A Delsarte–Yudin test of the harmonic frame {0, 1, 2, 3, 6, 11} modulo 14 as a ground state of 1/r⁴ on ℂP⁵

N = 14 pure states of a system with 6 levels act as classical particles. Unit vectors x and y have the distance r = √(1 − |⟨x,y⟩|²). The energy E sums 1/r⁴ over all 91 pairs, and E₀ is its minimum. The candidate is the states with amplitudes ω^(ja)/√6, where ω = exp(2πi/14), a runs over 0, 1, 2, 3, 6, 11, and j = 0, …, 13.

Bounds are rounded outwards (lower ones down, upper ones up). Unlike other decimals, differences from a bound (also as percentages) use its printed value, and shares of the slack are rounded so that they add up.

Among the a, the differences 1, 2, …, 7 modulo 14 occur 3, 2, 3, 2, 3, 2, 0 times. So |Σ ω^(ja)|² = 7, 1, 7, 1, 7, 1, 0 for j = 1, …, 7, and dividing by 36 gives the squared overlaps.

With t = |⟨x,y⟩|², a pair has f(t) = 1/(1 − t)². The zonal polynomials of ℂP⁵ are P₁ = (6t − 1)/5, P₂ = (28t² − 14t + 1)/15, P₃ = (120t³ − 108t² + 24t − 1)/35, P₄ = (495t⁴ − 660t³ + 270t² − 36t + 1)/70, … Decimals are calculated from unrounded values, and then rounded.
t | partners n | f | P₁ | P₂ | P₃ | P₄
0 | 1 | 1 | −1/5 | 1/15 | −1/35 | 1/70
1/36 | 6 | 1296/1225 | −1/6 | 41/972 | −23/1944 | 1037/373248
7/36 | 6 | 1296/841 | 1/30 | −43/972 | 181/13608 | 0.00091176
So E/N = ½ Σ n f = 8.2969. The candidate's structure factors S_k = 1 + Σ n P_k are S₁ = 0, S₂ = 427/405, S₃ = 397/405, S₄ = 32237/31104, so it's a 1-design. Any configuration's S_k are sums of squares, and for h = Σ c_k P_k,
2E/N = 14c₀ − h(1) + Σ n (f − h) + Σ_(k≥1) c_k S_k.
A bound needs h ≤ f and c₁, c₂, … ≥ 0.

Interpolating f at its own 0, 1/36, 1/36, 7/36, 7/36 gives Newton coefficients 1, 2556/1225, 138672/42875, 5.6454, 9.0319, and h = 1.6095 + 4.6362 P₁ + 6.4209 P₂ + 4.5004 P₃ + 1.2772 P₄. It proves E₀/N ≥ 2.044, and misses the candidate by (c₂S₂ + c₃S₃ + c₄S₄)/2 ≈ 6.25.

With S₁ = 0 the 13 partners have the mean t = 4/39, so Jensen's inequality suggests a tangent there. At t = 4/39, f = 1521/1225 and f′ = 118638/42875, so the tangent is h = 12168/8575 + (19773/8575) P₁. The slack f − h = (1521/42875)(t − 4/39)²(113 − 78t)/(1 − t)² is nonnegative on [0, 1). Hence E₀/N ≥ (14c₀ − h(1))/2 = (14 × 12168/8575 − 4563/1225)/2, and
8.070 ≤ E₀/N ≤ 8.297.

These bounds differ by 0.227, which is 8.9% of the 2.54 saved over random positions. Of the slack, 9.3% comes from t = 0, 30.8% from t = 1/36 and 59.9% from t = 7/36. The candidate is not a ground state: numerical descent reaches a verified E/N ≤ 8.071, which is below the candidate's E/N by 0.226, or over 99% of the gap. So 8.070 ≤ E₀/N ≤ 8.071.